Moment hierarchy for a Kitaev–Γ-type model on the star lattice, K = (−1, −1), Γ = −0.3

Spins 1/2 with Pauli matrices σ = (X, Y, Z) sit on the infinite star lattice (3.12²). Its 2D cell has six sites (A1 to A6), and A6(1,0) is A6 shifted by (1,0) cells. Each cell's nine bonds form two symmetry classes:
class 1, K₁ = −1: x-bonds A1–A2, A3–A4; y-bonds A1–A6, A4–A5; z-bonds A2–A6, A3–A5 (making triangles)
class 2, K₂ = −1: x-bond A5–A6(1,0); y-bond A2–A3; z-bond A1–A4(0,−1) (making dimers)
H = Σ K σᵞᵢσᵞⱼ + Γ Σ (σᵅᵢσᵝⱼ + σᵝᵢσᵅⱼ) counts each bond once, with Γ = −0.3. Here γ is the bond's own axis, and α and β are the other two. Bound the ground-state energy per site, e.

Bounds and proved ranges are rounded outwards (lower ends down, upper ends up). Gaps and percentages come from the printed numbers.

Let k₁, k₂ be the means of ⟨σᵞσᵞ⟩ over each class and g₁, g₂ those of ⟨σᵅσᵝ + σᵝσᵅ⟩ over each class. Then e = −k₁ − 0.5 k₂ − 0.3 g₁ − 0.15 g₂. A symmetry that permutes the bonds' axes permutes X, Y and Z with them, by a rotation that includes time reversal if the permutation is odd. One bond is diagonal in Bell states, with levels 1, 1, −0.4, −1.6. Term by term, e ≥ −(3/2) × 1.6 = −2.4000.

Any state bounds e from above. These repeat a unit along the given cell vectors, perhaps with commuting or disjoint gates on top, so that interval arithmetic can evaluate them on the infinite lattice.
optimized unit | repeated by | e ≤
six unentangled spins | (1,0) (0,1) | −0.8 + 10⁻⁶
six spins with 9 commuting gates exp(−iθSᶻSᶻ), one a bond, in local axes | (1,0) (0,1) | −1.1230
one 15-site and one 9-site cluster | (2,−2) (1,1) | −1.1258
two 12-site clusters joined by four 4-site, one 3-site and one 2-site gate | (2,0) (0,2) | −1.1510

The matrix ⟨P†Q⟩ over any list of operators is positive semidefinite in every state. A ground state averaged over symmetries keeps its energy, so entries can be equated under translations and 12 point operations, and many vanish or coincide by spin symmetries and time reversal. Optimizing over the remaining entries, or moments, is a semidefinite program, whose dual certificate is verified in interval arithmetic. The list is centred on A1, with 1 included, and reach is the sum of an operator's sites' distances from the centre, in bonds. For example, with A1, A2, A6, A4(0,−1) as sites 0 to 3, the matrix's real part includes
P \ Q | X₀ | X₁ | Y₃ | iZ₀Y₂ | iZ₀Z₁
X₀ | 1 | k₁ | (1/2)g₂ | k₁ | ⟨Y₀Z₁⟩
X₁ | k₁ | 1 | ⟨X₁Y₃⟩ | 0 | ⟨Z₀Y₁⟩
Y₃ | (1/2)g₂ | ⟨X₁Y₃⟩ | 1 | 0 | 0
iZ₀Y₂ | k₁ | 0 | 0 | 1 | ⟨Z₁Y₂⟩
iZ₀Z₁ | ⟨Y₀Z₁⟩ | ⟨Z₀Y₁⟩ | 0 | ⟨Z₁Y₂⟩ | 1

rung | operators added (how many) | moments | e ≥ | relative gap to −1.1510 | uncertified k₁, k₂, g₁, g₂ | seconds
1 | X, Y, Z to reach 1 (12); H's own bond strings to reach 1 (9) | 12 | −1.3439 | 17% | 0.54, 0.63, 1.14, 0.99 | <0.1
2 | X, Y, Z to reach 3 (42); H's own bond strings to reach 6 (51) | 251 | −1.3381 | 16% | 0.51, 0.67, 1.11, 1.10 | 0.1
3 | other Pauli strings on bonds to reach 4 (54) | 529 | −1.2511 | 8.7% | 0.49, 0.63, 1.01, 0.96 | 0.2
4 | products of spins two steps apart to reach 3 (72) | 1171 | −1.2239 | 6.3% | 0.46, 0.64, 0.95, 1.03 | 1
5 | three-spin products to reach 2 (81) | 1294 | −1.2060 | 4.8% | 0.46, 0.63, 0.93, 1.04 | 2
6 | X, Y, Z to reach 5 (102); H's own bond strings to reach 8 (81); other Pauli strings on bonds to reach 6 (102); products of spins two steps apart to reach 4 (126); three-spin products to reach 5 (270) | 6602 | −1.1825 | 2.7% | 0.45, 0.61, 0.96, 0.92 | 69
Three-spin products live on connected triples.

Starting from rung 5's −1.2060, each group of operators is either dropped or extended by one shell, and the extensions' gains were used to choose rung 6:
operators | e ≥ if dropped | next reach (how many) | moments | e ≥ if extended
X, Y, Z | −1.2179 | 4 (66) | 1752 | −1.2011
H's own bond strings | −1.2083 | 7 (75) | 1672 | −1.2028
other Pauli strings on bonds | −1.2159 | 5 (90) | 1754 | −1.1969
products of spins two steps apart | −1.2112 | 4 (126) | 2039 | −1.2007
three-spin products | −1.2239 | 3 (189) | 1540 | −1.1997
Dropping three-spin products costs most, 0.0179 or 33% of that rung's gap. Of the extensions that were run, that of other Pauli strings on bonds gains most, 0.0091 or 17% of that rung's gap.

Rung 6 raises the −2.4000 found by hand to −1.1825, with a separate certificate that isn't printed. So −1.1825 ≤ e ≤ −1.1510, which is 0.3510 to 0.3825 below the unentangled state's −0.8. Diagonalizing 12 sites with periods (1,0) (1,−2) gives an uncertified −1.1907, which the lower bound rules out for the infinite lattice. Minimizing and maximizing a mean under rung 5 and e ≤ −1.1510 bounds it too.
symmetry-averaged mean | rung 6, uncertified | best trial state | proved range
k₁ | 0.450 | 0.405 | 0.285 to 0.560
k₂ | 0.615 | 0.657 | 0.327 to 0.858
g₁ | 0.958 | 1.080 | not run
g₂ | 0.921 | 0.627 | 0.296 to 1.609

At other values of Γ, rung 5 and a state with commuting gates, its repeating unit and angles chosen afresh for each row, give these bounds, beside the rung's uncertified means:
Γ | e ≥ | e ≤ | relative gap | k₁ | k₂ | g₁ | g₂
−0.9 | −2.0977 | −1.9452 | 7.8% | 0.43 | 0.60 | 0.99 | 1.04
−0.7 | −1.7966 | −1.6693 | 7.6% | 0.44 | 0.61 | 0.98 | 1.03
−0.5 | −1.4990 | −1.3948 | 7.5% | 0.45 | 0.62 | 0.97 | 1.02
−0.1 | −0.9218 | −0.8537 | 8.0% | 0.47 | 0.63 | 0.78 | 1.16
0.1 | −0.9103 | −0.7881 | 16% | 0.48 | 0.61 | −0.53 | −1.35
0.5 | −1.4319 | −1.2935 | 11% | 0.47 | 0.57 | −0.69 | −1.31